The saturation field of the spin-1 XX chain with single-ion anisotropy and biquadratic exchange

Each site n ∈ ℤ has a spin Sₙ of length 1 (ħ = 1), and

H = H₀ − h Sᶻ_total, with H₀ = Σₙ [SˣₙSˣₙ₊₁ + SʸₙSʸₙ₊₁ + 0.25 (Sᶻₙ)² − 0.5 (Sₙ·Sₙ₊₁)²].

Bracket h_sat, the least h at which the polarized state is a ground state.

Bounds and percentage ranges are rounded outwards (lower ends down, upper ends up), sometimes with a tiny safety margin. Excesses come from the printed numbers.

The polarized state has ⟨H₀⟩ = 0.25 × 1 − 0.5 × 1 = −0.25 per site. A magnon (one spin lowered by a step) of momentum k costs h + T(k), with T(k) = −0.25 + 2 cos k.

With u = cos k, h + T = h + 2u − 0.25. This is h + 1.75 at k = 0 and h − 2.25 at k = π. Over all k, the largest root in h occurs at k = π. Below it a magnon lowers the energy, so h_sat ≥ h₁ = 2.25, where h + T = 2(u + 1).

N magnons that change H₀ by E prove h_sat ≥ −E/N. A site named twice is lowered twice. On Bloch sums of the magnon pairs S₁S₁, S₁S₂, S₁S₃ and S₁S₄ with momentum 0, H₀ changes by [[−2, 3, 0, 0], [3, −1, 2, 0], [0, 2, −0.5, 2], [0, 0, 2, −0.5]], with lowest level at most −5.0459, so h_sat ≥ 2.5229, above h₁. Each row below limits the span from the first magnon to the last, in sites, which cramps the larger N.

N | greatest span | states | momentum | mean span | h_sat ≥ | above h₁?
2 | 48 | 49 | 0 | 0.9 | 2.5433 | yes
3 | 24 | 324 | π | 4.8 | 2.4730 | yes
4 | 12 | 430 | 0 | 6.7 | 2.5226 | yes
5 | 8 | 378 | π | 6.0 | 2.4247 | yes
6 | 6 | 216 | 0 | 5.3 | 2.1565 | no

The two magnons favour S₁S₂ (41%), S₁S₁ (38%) and S₁S₃ (14%), with the rest spread over other configurations.

From above, H is the sum of the translates of

K = Sˣ₁Sˣ₂ + Sʸ₁Sʸ₂ + (1/8) [(Sᶻ₁)² + (Sᶻ₂)²] − (1/2) (S₁·S₂)² − h[(1/2) (Sᶻ₁ + Sᶻ₂)],

whose polarized state lies below all its states with 1, 2, 3 and 4 magnons beyond h ≈ 2.250, 3.00000, 0.750 and 0.000, so h_sat ≤ 3.00001. Longer runs of sites, and added terms that cancel between translates, give these upper bounds:

cluster | equal shares | best terms added | excess over 2.5433 | time
S₁S₂ | 3.00001 | 3.00001 | 18% | 0.03 s
S₁S₂S₃ | 3.027 | 2.771 | 9.0% | 0.04 s
S₁…S₄ | 2.980 | 2.672 | 5.1% | 0.06 s
S₁…S₅ | 2.928 | 2.620 | 3.0% | 0.2 s

So 2.5433 ≤ h_sat ≤ 2.620, which exceeds h₁ by 13.0 to 16.5%. The lower bound comes from the row with N = 2 and greatest span 48, and the upper from the row S₁…S₅, by separate certificates that are not printed.

With coupling g on (Sₙ·Sₙ₊₁)², and 2, 3 and 4 magnons kept within spans of only 32, 16 and 10 sites, which can understate or hide their binding:

g | h₁ | reached at | from 2 to 4 magnons | best upper bound on S₁…S₅
−0.25 | 2.25 | k = π | no clear gain | 2.2572
−0.75 | 2.25 | k = π | 3.0384 (N = 2) | 3.0919
−1 | 2.25 | k = π | 3.5930 (N = 2) | 3.6279
−1.5 | 2.25 | k = π | 4.7681 (N = 2) | 4.7848
−2 | 2.25 | k = π | 5.9786 (N = 2) | 5.9881